Weighted clusters for a compass–Γ-type model on the frustrated bilayer kagome lattice, K = (−1, −1, −1), Γ = 1

Spins 1/2 with Pauli matrices σ = (X, Y, Z) sit on the infinite frustrated bilayer kagome lattice. Its 2D cell has six sites (A1 to A6), and A3(−1,1) is A3 shifted by (−1,1) cells. Each cell's 27 bonds form three symmetry classes:
class 1, K₁ = −1: x-bonds A1–A3, A1–A3(−1,1), A1–A4, A1–A4(0,1), A2–A5, A2–A5(1,−1), A2–A6, A2–A6(1,0), A3–A4, A3–A4(1,0), A5–A6, A5–A6(0,1) (in a layer, making separate nets)
class 2, K₂ = −1: y-bonds A1–A5, A2–A3, A4–A6 (rungs, making dimers)
class 3, K₃ = −1: x-bonds A1–A2, A1–A2(−1,1), A1–A6, A1–A6(0,1), A2–A4, A2–A4(1,0), A3–A5, A3–A5(1,−1), A3–A6, A3–A6(1,0), A4–A5, A4–A5(0,−1) (diagonals between the layers, making a connected net)
H = Σ K σᵞᵢσᵞⱼ + Γ Σ (σᵅᵢσᵝⱼ + σᵝᵢσᵅⱼ) counts each bond once, with Γ = 1. Here γ is the bond's own axis, and α and β are the other two. Bound the ground-state energy per site, e.

Bounds are rounded outwards (lower ones down, upper ones up). Unless stated otherwise, gaps and percentages come from the printed numbers.

Let k₁, k₂, k₃ be the means of ⟨σᵞσᵞ⟩ over each class and g₁, g₂, g₃ those of ⟨σᵅσᵝ + σᵝσᵅ⟩ over each class. Then e = −2k₁ − 0.5 k₂ − 2k₃ + 2g₁ + 0.5 g₂ + 2g₃. One bond is diagonal in Bell states, with levels 1, 1, −3, 1. Term by term, e ≥ −(9/2) × 3 = −13.5000.

Any state bounds e from above. These repeat a unit along the given cell vectors, perhaps with commuting or disjoint gates on top, so that interval arithmetic can evaluate them on the infinite lattice.
optimized unit | repeated by | e ≤
six unentangled spins | (1,0) (0,1) | −4.5 + 10⁻⁶
six spins with 27 commuting gates exp(−iθSᶻSᶻ), one a bond, in local axes | (1,0) (0,1) | −5.0382
one 16-site and one 8-site cluster | (2,−2) (1,1) | −4.8506
one 16-site and one 8-site cluster joined by six 4-site gates | (2,0) (0,2) | −4.9763

For Anderson's cluster bound, spread one cell's total couplings, −12 for k₁, −3 for k₂, −12 for k₃, 12 for g₁, 3 for g₂ and 12 for g₃, over the matching terms in a cluster, to make an operator W. Averaged over its symmetry copies, ⟨W⟩ = 6e in the ground state, so e ≥ λ/6 for its lowest eigenvalue λ. The weights can be tuned, and other terms added with weights that cancel over equivalent places, since neither changes that average. These are five of 38 clusters tried with tuned weights, each the best trade-off of bound and simplicity in its size range, except IV, picked as a weaker contrast:
I, a 5-site simplex: A1, A2, A4, A5, A6
II, A1 with six of its nine neighbours: A1, A3(−1,1), A4(0,1), A5, A2(−1,1), A6(0,1), A3
III, A1 with seven of its nine neighbours: A1, A3(−1,1), A4(0,1), A5, A2(−1,1), A6(0,1), A3, A2
IV, a tetrahedron with four of its ten neighbours: A1, A2, A3, A5, A4(1,0), A4(0,1), A6(1,0), A6(0,1)
V, a class-2 bond with its eight neighbours: A1, A5, A2, A3, A4, A6, A4(0,1), A6(0,1), A2(−1,1), A3(−1,1)

The table has certified lower bounds on e, with the number of free weights in brackets. The gap is from a row's best bound to the best trial state's energy, relative to that energy's magnitude, 5.0382.
cluster | sites | bonds by class | equal weights | tuned weights | added pair terms | added four-site terms | gap | seconds
I | 5 | 4+2+4 | −6.1266 | −6.0782 (6) | −6.0442 (33) | −6.0442 (114) | 20% | 0.5
II | 7 | 7+3+7 | −5.7459 | −5.7150 (28) | −5.6467 (161) | not run | 12% | 22
III | 8 | 8+4+8 | −5.6978 | −5.5830 (18) | −5.4834 (99) | not run | 8.8% | 18
IV | 8 | 6+4+6 | −6.4260 | −6.2359 (6) | −6.2292 (33) | not run | 24% | 0.8
V | 10 | 12+5+12 | −5.5210 | −5.3320 (6) | −5.2126 (27) | not run | 3.5% | 2
On V, tuned weights close 39% of the gap from −5.5210 and added pair terms 25%. The 7 sites of II beat the 8 of IV by 0.5825.

Number the sites of V from 1 to 10. Each row's terms share its weight evenly.
for | terms | equal weight | mean in a ground state of that W | tuned weight
k₁ | 1–4, 1–5, 1–7, 1–10, 2–3, 2–6, 2–8, 2–9 | −8 | 0.459 | −10.5
k₁ | 3–6, 4–5, 7–10, 8–9 | −4 | 0.545 | −1.5
k₂ | 1–2 | −0.6 | 0.336 | −1.5
k₂ | 3–4, 5–6, 7–8, 9–10 | −2.4 | 0.362 | −1.5
k₃ | 1–3, 1–6, 1–8, 1–9, 2–4, 2–5, 2–7, 2–10 | −8 | 0.459 | −10.5
k₃ | 3–5, 4–6, 7–9, 8–10 | −4 | 0.545 | −1.5
g₁ | 1–4, 1–5, 1–7, 1–10, 2–3, 2–6, 2–8, 2–9 | 8 | −0.709 | 10.7
g₁ | 3–6, 4–5, 7–10, 8–9 | 4 | −0.979 | 1.3
g₂ | 1–2 | 0.6 | −0.331 | 2
g₂ | 3–4, 5–6, 7–8, 9–10 | 2.4 | −0.402 | 1
g₃ | 1–3, 1–6, 1–8, 1–9, 2–4, 2–5, 2–7, 2–10 | 8 | −0.709 | 10.7
g₃ | 3–5, 4–6, 7–9, 8–10 | 4 | −0.979 | 1.3
Equal weights let g₃ be −0.979 on 3–5 but −0.709 on the equivalent 1–3. Tuning gives these two terms the weights 0.33 and 1.3, and both means become −0.780 in a mixture of the tuned W's lowest states. With these rounded weights, interval Cholesky factorization proves W ≥ −31.9921, so e ≥ −5.3321. The table's −5.3320 comes from a separate certificate, with the weights tuned to seven decimals.

That optimum still tells apart operators that the lattice makes equivalent. Added terms equalize the sets (a), (b) and (c) in turn, each the best of up to four tried, using three of the 21 further free weights.
set | added terms | mean just before its turn | weight
(a) | X₁Y₂, Y₁X₂ | 0.117 | −3.5
(a) | X₃Y₄, Y₃X₄, X₅Y₆, Y₅X₆, X₇Y₈, Y₇X₈, X₉Y₁₀, Y₉X₁₀ | 0.232 | 3.5
(b) | Y₁Z₂, Z₁Y₂ | −0.156 | 4.3
(b) | Y₃Z₄, Z₃Y₄, Y₅Z₆, Z₅Y₆, Y₇Z₈, Z₇Y₈, Y₉Z₁₀, Z₉Y₁₀ | −0.332 | −4.3
(c) | Y₁Y₄, Y₁Y₅, Y₁Y₇, Y₁Y₁₀, Y₂Y₆, Y₂Y₈, Y₂Y₃, Y₂Y₉ | 0.241 | −0.6
(c) | Y₃Y₆, Y₄Y₅, Y₈Y₉, Y₇Y₁₀ | 0.269 | 0.6
The twelve earlier weights are now −12.1, 0.1, −1.3, −1.7, −11.8, −0.2, 11.4, 0.6, 3.4, −0.4, 11.5, 0.5. With this rounding, W ≥ −31.3668, so e ≥ −5.2278, a gain of 0.1043. With unrounded weights, the three steps bring 26%, 73% and 1% of the gain. The table's −5.2126 comes from a separate certificate, with all 27 free weights tuned to seven decimals.

The best lower bound is the table's entry for V with added pair terms, whose certificate isn't printed. So −5.2126 ≤ e ≤ −5.0382, which is 0.5382 to 0.7126 below the unentangled state's −4.5.
uncertified mean | optimum of cluster V | best trial state | difference × coefficient in e
k₁ | 0.4724 | 0.3827 | 0.1794
k₂ | 0.3548 | 0.3850 | −0.0151
k₃ | 0.4724 | 0.3827 | 0.1794
g₁ | −0.7321 | −0.7474 | −0.0306
g₂ | −0.4347 | −0.6503 | −0.1078
g₃ | −0.7320 | −0.7474 | −0.0308
The last column adds up to 0.1745, which differs from cluster V's gap of 0.1744 owing to rounding.

Retuning cluster III, without added terms, at other values of Γ gives these bounds, beside some of its uncertified means:
Γ | e ≥ | g₁ | g₂ | g₃
0.25 | −4.0814 | −0.13 | −0.09 | −0.13
0.5 | −4.3198 | −0.33 | −0.23 | −0.33
0.75 | −4.8205 | −0.60 | −0.35 | −0.60
1.25 | −6.4992 | −0.91 | −0.40 | −0.91
1.5 | −7.4875 | −0.96 | −0.39 | −0.96
2 | −9.5530 | −1.00 | −0.37 | −1.00
Used as a trial state at another Γ, the original ground state has energy e + (2g₁ + 0.5 g₂ + 2g₃)(Γ − 1), which can't be below that row's bound. Since e ≤ −5.0382, Γ = 2 gives 2g₁ + 0.5 g₂ + 2g₃ ≥ (−9.5530 + 5.0382)/1 ≥ −4.515 and Γ = 0.5 gives 2g₁ + 0.5 g₂ + 2g₃ ≤ (−4.3198 + 5.0382)/(−0.5) ≤ −1.436.